Lowest level of an undecomino with attractive walls

· · · A ·
· · B C D
E F G H I
J K · · ·

In the union of these 11 unit squares, a particle has the energy ∫|∇ψ|² + ∮αψ², so that ∂ψ/∂n + αψ = 0 on the boundary. Here α = −1 on every wall. Bound the lowest eigenvalue λ, in the continuum. How does λ respond to a change of one wall?

Bounds are rounded outwards (lower ones down, upper ones up). Gaps come from the printed bounds.

A constant ψ gives λ ≤ (−1×18)/11 = −18/11. Along a straight run of squares, the energy per unit probability is at least the lowest level of an interval with the same length and end coefficients.

direction | runs | length | α at the ends | level ≥
along x | A | 1 | −1, −1 | −2.383
along x | BCD | 3 | −1, −1 | −1.170
along x | EFGHI | 5 | −1, −1 | −1.026
along x | JK | 2 | −1, −1 | −1.440
along y | ACH | 3 | −1, −1 | −1.170
along y | BG, DI, EJ, FK | 2 | −1, −1 | −1.440

No square's two runs are cheaper than A's, so slicing gives λ ≥ −3.553.

From above, try a piecewise bilinear ψ with these corner values:

 ·  ·  · 16 16  ·
 ·  ·  4  4  4  5
 1  0  1  1  1  2
 0  0  0  1  1  3
 0  0  0  ·  ·  ·

Summed over A to K, ∫|∇ψ|² = (864 + 54 + 54 + 60 + 4 + 4 + 4 + 0 + 16 + 0 + 0)/6 = 530/3 and ∫ψ² = (4032 + 252 + 252 + 354 + 4 + 4 + 22 + 36 + 118 + 0 + 0)/36 = 2537/18. The integral of ψ² is 1648/3 where α = −1. So λ ≤ −156/59 ≤ −2.644.

Hersch's method gives each shared edge its own number p, and adds p∫ψ² over that edge to the energy on one side and −p∫ψ² on the other, which changes nothing in total. Each square then separates into intervals with these Robin coefficients at their ends (α at walls), and λ is at least the lowest square's level. The table gives each interval's two coefficients and its ground state, with rounded constants and coordinates measured within the square, and adds up the exact levels, each rounded down.

square | x ends: ground state | y ends: ground state | level ≥
A | (−1, −1): cosh(1.54x − 0.77) | (2.11, −1): sinh(0.860y + 0.43) | −2.383 − 0.740 = −3.123
B | (−1, −0.95): cosh(1.52(1−x) − 0.73) | (1.76, −1): sinh(0.898y + 0.56) | −2.314 − 0.807 = −3.121
C | (0.95, 0.69): cos(1.20x − 0.67) | (1.02, −2.11): cosh(2.13y + 0.52) | 1.428 − 4.542 = −3.114
D | (−0.69, −1): cosh(1.41x − 0.53) | (0.67, −1): cosh(1.06y + 0.75) | −2.001 − 1.115 = −3.116
E | (−1, −0.43): cosh(1.32(1−x) − 0.34) | (0.13, −1): cosh(1.17y + 0.11) | −1.752 − 1.364 = −3.116
F | (0.43, −1.3): cosh(1.39x + 0.32) | (0.49, −1): cosh(1.09y + 0.48) | −1.928 − 1.188 = −3.116
G | (1.3, −0.07): cos(0.891x − 0.97) | (−1, −1.76): cosh(1.98y − 0.56) | 0.794 − 3.913 = −3.119
H | (0.07, −0.61): cosh(0.839x + 0.084) | (−1, −1.02): cosh(1.55y − 0.77) | −0.704 − 2.411 = −3.115
I | (0.61, −1): cosh(1.07x + 0.65) | (−1, −0.67): cosh(1.41(1−y) − 0.52) | −1.138 − 1.980 = −3.118
J | (−1, −0.23): cosh(1.26(1−x) − 0.18) | (−1, −0.13): cosh(1.23(1−y) − 0.11) | −1.593 − 1.523 = −3.116
K | (0.23, −1): cosh(1.14x + 0.20) | (−1, −0.49): cosh(1.34(1−y) − 0.38) | −1.311 − 1.804 = −3.115

Hence λ ≥ −3.123, set by A. Subdividing tightens this. Each row below uses the optimal p on its grid for the lower bound, and Rayleigh–Ritz with piecewise biquadratic functions for the upper one. Graded parts grow as 1:3:5:… from both ends.

parts per side | numbers p | functions | lower | upper | gap/(−upper) | time
1 | 13 | 63 | −3.121 | −3.082 | 1.3% | 8 ms
2 equal | 70 | 213 | −3.117 | −3.091 | 0.84% | 20 ms
4 graded | 316 | 777 | −3.1027 | −3.0961 | 0.21% | 30 ms
8 graded | 1336 | 2961 | −3.0988 | −3.0970 | 0.058% | 90 ms
16 graded | 5488 | 11553 | −3.09766 | −3.09721 | 0.015% | 0.4 s

With a single wall changed, the same two methods give these enclosures of λ, for seven of the twelve walls.

wall | α | lower | upper
left of A | −1 → 0 | −2.618 | −2.617
top of EF | −1 → 0 | −3.098 | −3.096
top of A | −1 → 0 | −2.617 | −2.616
top of B | −1 → 0 | −3.069 | −3.067
right of K | −1 → 0 | −3.098 | −3.097
left of EJ | −1 → 0 | −3.098 | −3.097
right of A | −1 → 0 | −2.618 | −2.617